A strict-correlation bound on the ground state of four electrons hopping on 9 sites of a square lattice

A finite lattice model has four spin-polarized electrons, at most one per site. The sites are A (2,0), B (3,0), C (0,1), D (1,1), E (2,1), F (3,1), G (0,2), H (1,2), J (2,2):

      A B
  C D E F
  G H J

The Coulomb pair energy 36/r is rounded to w = 36, 25, 18, 16, 13, 12, 11, 10 at squared distances r² = 1, 2, 4, 5, 8, 9, 10, 13. With n_i counting the particles on site i, the Hamiltonian is Ĥ = T + W, where W is the total repulsion and T hops with amplitude −t = −10 along the bonds AB, AE, BF, CD, CG, DE, DH, EF, EJ, GH, HJ. E₀ is its lowest eigenvalue.

Bounds are rounded outwards (lower ones down, upper ones up). Gaps come from the printed numbers.

The pair energies are
   B  C  D  E  F  G  H  J
A 36 16 25 36 25 13 16 18
B    11 16 25 36 10 13 16
C       36 18 12 36 25 16
D          36 18 25 36 25
E             36 16 25 36
F                11 16 25
G                   36 18
H                      36

Upper bounds. Without hopping, the best configuration (list of occupied sites) is BCGJ, with repulsion 11 + 10 + 16 + 36 + 16 + 18 = 107, so E₀ ≤ 107. A trial vector from diagonalizing 126 states gives E₀ ≤ 70.03, with ⟨n⟩ = A 0.19, B 0.76, C 0.64, D 0.28, E 0.40, F 0.19, G 0.62, H 0.35, J 0.57. Gaps are relative to the 36.97 that hopping gains.

Lower bounds. For any potential u, Ĥ = (T + Σ u_i n_i) + (W − Σ u_i n_i). The first part describes free fermions, and is at least the sum of its lowest filled levels, which are rounded down here. The second is classical, and is at least its minimum over the 126 configurations.
1. Take u = 0. The filled levels sum to −26.27 − 18.19 − 8.14 − 3.65 = −56.25. The classical minimum is 107, at BCGJ. So E₀ ≥ 50.75 (gap 52%).
2. Take the mean field of the trial occupations, Σ_{j≠i} w_ij ⟨n_j⟩, rounded and shifted: u = (33, 0, 16, 45, 38, 31, 16, 40, 21). The filled levels sum to −6.12 + 1.80 + 12.28 + 21.76 = 29.72. The classical minimum is 136 − 149 = −13, at ADFH. So E₀ ≥ 16.72 (gap 144%).
3. Maximize over u, which is Kohn–Sham theory with the strictly correlated functional, and round: u = (7, 0, 10, 14, 21, 7, 8, 9, 11). The filled levels sum to −15.47 − 11.26 + 1.54 + 6.99 = −18.20. The classical minimum is 110 − 33 = 77, at ACFH (tied with ACFJ, AFGJ, BCEG, BCEH and BDGJ). So E₀ ≥ 58.80 (gap 30%).

Before u is rounded, mixtures of the free ground states and of the classical minima share one density, A 0.32, B 0.68, C 0.54, D 0.35, E 0.34, F 0.32, G 0.50, H 0.50, J 0.46 (uncertified; rounding makes them total 4.01). The gap of 11.23 has two sources: the trial vector lies 3.34 above step 3's sum of levels and 7.89 above its classical minimum. Eight of the vector's likeliest configurations are
configuration | repulsion W | Σu | W − Σu above its minimum | probability
BCEH | 11 + 25 + 13 + 18 + 25 + 25 = 117 | 40 | 0 | 0.106
BCGJ | 11 + 10 + 16 + 36 + 16 + 18 = 107 | 29 | 1 | 0.106
BDGJ | 16 + 10 + 16 + 25 + 25 + 18 = 110 | 33 | 0 | 0.105
BCEG | 11 + 25 + 10 + 18 + 36 + 16 = 116 | 39 | 0 | 0.074
BEGJ | 25 + 10 + 16 + 16 + 36 + 18 = 121 | 40 | 4 | 0.044
BCEJ | 11 + 25 + 16 + 18 + 16 + 36 = 122 | 42 | 3 | 0.042
BCHJ | 11 + 13 + 16 + 25 + 16 + 36 = 117 | 30 | 10 | 0.029
CFGJ | 12 + 36 + 16 + 11 + 25 + 18 = 118 | 36 | 5 | 0.028

Changing the hopping, with u optimized anew and each gap relative to that hopping's gain:
t | E₀ ≥, with u = 0 | E₀ ≥, best u | E₀ ≤ | gap
1 | 101.3 | 104.65 | 106.27 | 222%
2 | 95.7 | 100.36 | 104.31 | 147%
8 | 62.0 | 69.50 | 79.69 | 37%
10 | 50.7 | 58.80 | 70.03 | 30%
20 | −5.5 | 4.82 | 17.14 | 14%
80 | −342.8 | −330.45 | −316.58 | 3.3%